Extended Bose–Hubbard model on the hexagonal diamond lattice at fixed chemical potential: moment bootstrap

Each site of the infinite hexagonal diamond lattice (puckered honeycomb layers, joined by axial bonds) holds any number of bosons, n = b†b. A site has 3 layer bonds and 1 axial bond.
H = −Σ_layer (b_i†b_j + h.c.) − Σ_axial (b_i†b_j + h.c.) + (3/2) Σ_layer n_i n_j + (3/2) Σ_axial n_i n_j + 10 Σ n_i(n_i − 1) − 19 Σ n_i.
Bound e, the lowest energy per site over all particle numbers.

Bounds and proved ranges are rounded outwards (lower ends down, upper ends up). Gaps come from the rounded bounds.

For a first lower bound, dropping (b_i − b_j)†(b_i − b_j) ≥ 0 and n_i n_j ≥ 0 from every bond leaves 10n(n − 1) − 23n on each site. For n = 0, 1, 2, … this convex function starts 0, −23, −26, −9, 28, so e ≥ −26.

Trial states give the upper bounds −16.30 from a mean-field product with ⟨n⟩ = 1.12 and |⟨b⟩| = 0.67; −16.40 from a product of clusters of 4 sites.

The bootstrap works with the moments of a large periodic lattice's ground state, which stays a ground state when averaged over the space group, complex conjugation and the global phase. Let 1 be a neighbour of site 0 across a layer bond and 2 be a neighbour across an axial bond, and average over the choices. Then
e = −19⟨n⟩ + 10⟨b†²b²⟩ − 3⟨b₀†b₁⟩ − ⟨b₀†b₂⟩ + (9/4)⟨n₀n₁⟩ + ¾⟨n₀n₂⟩.
Minimizing this under constraints that the ground state obeys gives a lower bound. For any operators O, the matrix ⟨O†O′⟩ is positive (positivity), and ⟨[H, O]⟩ = 0 (stationarity). As no O can lower the energy, the matrix G(O, O′) = ½⟨O†[H, O′] + O′†[H, O]⟩ is positive too (stability). For example,
G(b, b) = 19⟨n⟩ − 20⟨b†²b²⟩ + 3⟨b₀†b₁⟩ + ⟨b₀†b₂⟩ − (9/2)⟨n₀n₁⟩ − (3/2)⟨n₀n₂⟩
G(b†, b†) = −19 + 27⟨n⟩ + 20⟨b†²b²⟩ − 3⟨b₀†b₁⟩ − ⟨b₀†b₂⟩ + (9/2)⟨n₀n₁⟩ + (3/2)⟨n₀n₂⟩
G(n, n) = 3⟨b₀†b₁⟩ + ⟨b₀†b₂⟩
G(b², b²) = 18⟨b†²b²⟩ − 40⟨b†³b³⟩ + 6⟨b₀†²b₀b₁⟩ + 2⟨b₀†²b₀b₂⟩ − 9⟨b₀†²b₁†b₀²b₁⟩ − 3⟨b₀†²b₂†b₀²b₂⟩
G(b†b², b†b²) = −⟨b†²b²⟩ − 41⟨b†³b³⟩ − 20⟨b†⁴b⁴⟩ + 6⟨b₀†²b₀b₁⟩ + 2⟨b₀†²b₀b₂⟩ − (9/2)⟨b₀†²b₁†b₀²b₁⟩ − (3/2)⟨b₀†²b₂†b₀²b₂⟩ + 3⟨b₀†³b₀²b₁⟩ + ⟨b₀†³b₀²b₂⟩ − (9/2)⟨b₀†³b₁†b₀³b₁⟩ − (3/2)⟨b₀†³b₂†b₀³b₂⟩
G(b†², b†²) = −36 + 192⟨n⟩ + 222⟨b†²b²⟩ + 40⟨b†³b³⟩ − 12⟨b₀†b₁⟩ − 4⟨b₀†b₂⟩ + 36⟨n₀n₁⟩ + 12⟨n₀n₂⟩ − 6⟨b₀†²b₀b₁⟩ − 2⟨b₀†²b₀b₂⟩ + 9⟨b₀†²b₁†b₀²b₁⟩ + 3⟨b₀†²b₂†b₀²b₂⟩
G(b, b†b²) = −⟨b†²b²⟩ − 20⟨b†³b³⟩ + 3⟨b₀†²b₀b₁⟩ + ⟨b₀†²b₀b₂⟩ − (9/2)⟨b₀†²b₁†b₀²b₁⟩ − (3/2)⟨b₀†²b₂†b₀²b₂⟩

The first rung is positivity for the operators 1, b₀², b₀³, and b, b† and n on site 0 and its 4 neighbours. Later rungs add stationarity and stability, which grow with the moments in use, and these groups of operators with their adjoints (not counting any that the first rung has):
hops (8 operators): b_i†b_j, n_j on bonds at site 0
far (24 operators): b within two steps
two-step (36 operators): b_i†b_k for two-step paths that contain site 0
cubics (42 operators): b_i, n_i b_i, n_i b_j, b_i†b_j² on the hops' bonds
pairs (17 operators): b_i², b_i b_j there
quartics (25 operators): b_i†²b_i², b_i†²b_i b_j, n_i n_j there
integers: ⟨O†(n₀ − m)(n₀ − m − 1)O′⟩ is positive, for m = 0…3 and O of degree 2 or less
Each dual certificate is checked in interval arithmetic. Its residual is controlled by a priori bounds ⟨b†ᵏbᵏ⟩ ≤ 2.2, 2.5, 1.8, 0.70, … for k = 1, 2, …, which follow from G(bᵏ, bᵏ) ≥ 0.

Each row keeps the earlier constraints. Where there was a choice, the first column shows the gap that each candidate would leave, and the best was taken. Gaps to −16.40 are relative to the size of the best trial state's hopping energy, which is 1.86.
gap if added | added | moments | largest matrix | e ≥ | gap | seconds (other candidates excluded)
– | first rung | 11 | 6 | −20.95 | 245% | 0.03
– | stationarity and stability | 34 | 6 | −20.95 | 245% | 0.02
hops 61%, far 245%, two-step 148%, cubics 92%, pairs 245%, quartics 194%, integers 194% | hops | 113 | 14 | −17.54 | 61% | 0.04
far 61%, two-step 49%, cubics 56%, pairs 59%, quartics 35%, integers 61% | quartics | 240 | 39 | −17.06 | 35% | 0.1
far 35%, two-step 30%, cubics 34%, pairs 35%, integers 34% | two-step | 342 | 75 | −16.95 | 30% | 0.3
far 29%, cubics 28%, pairs 30%, integers 29% | cubics | 733 | 75 | −16.92 | 28% | 1
far 26%, pairs 28%, integers 28% | far | 1130 | 75 | −16.89 | 26% | 4
pairs 26%, integers 26% | integers | 1141 | 75 | −16.88 | 26% | 3
– | pairs | 1141 | 75 | −16.88 | 26% | 4
The last rung has 87 stationarity equations. Its gap is 56% without stability, 33% without hops, 31% without quartics, 28% without two-step, 28% without cubics, 27% without far and still 26% without any one of integers, stationarity or pairs.

Some optimal moments of the first and last rungs follow. They are uncertified, and quantities at an optimum use their unrounded values. Extremizing a moment on the last rung, with the energy held below the best trial state's, proves a range for it. A dash marks a first-rung moment that isn't in e.
moment | first rung | last rung | proved range
⟨n⟩ | 1.27 | 1.14 | 0.98 to 1.26
⟨b†²b²⟩ | 0.34 | 0.34 | 0.03 to 0.61
⟨b₀†b₁⟩ | 1.27 | 0.61 | 0.16 to 0.85
⟨b₀†b₂⟩ | 1.27 | 0.61 | 0.04 to 0.88
⟨n₀n₁⟩ | 1.61 | 1.25 | 0.94 to 1.50
⟨b†³b³⟩ | – | 0.009 | −0.001 to 0.034
At the last optimum, G(b, b†b²)² ≤ G(b, b) G(b†b², b†b²) reads 0.571² ≤ 9.68 × 1.13. The bounds leave open whether the density is exactly 1. In all, −16.88 ≤ e ≤ −16.40. Fitted to the last rung's moments, the operator A ≈ b₀ + 3.15n₀b₀ − 0.74 Σ_layer b_j − 0.74 Σ_axial b_j + 0.21n₀ Σ_layer b_j + 0.21n₀ Σ_axial b_j − 0.38 Σ_layer n_j b_j − 0.38 Σ_axial n_j b_j has ⟨A†A⟩ = 0.065 before rounding, against 1.1 for its first term alone, so its square is a nearly tight constraint.

With stationarity, stability, hops, quartics and two-step added, at other chemical potentials:
coefficient of Σ n | e ≥ | trial state's e | ⟨n⟩
−9 | −7.05 | −6.40 | 0.64 to 1.03
−14 | −11.74 | −11.40 | 0.86 to 1.11
−24 | −23.18 | −22.50 | 1.12 to 1.57
−29 | −30.63 | −29.77 | 1.33 to 1.79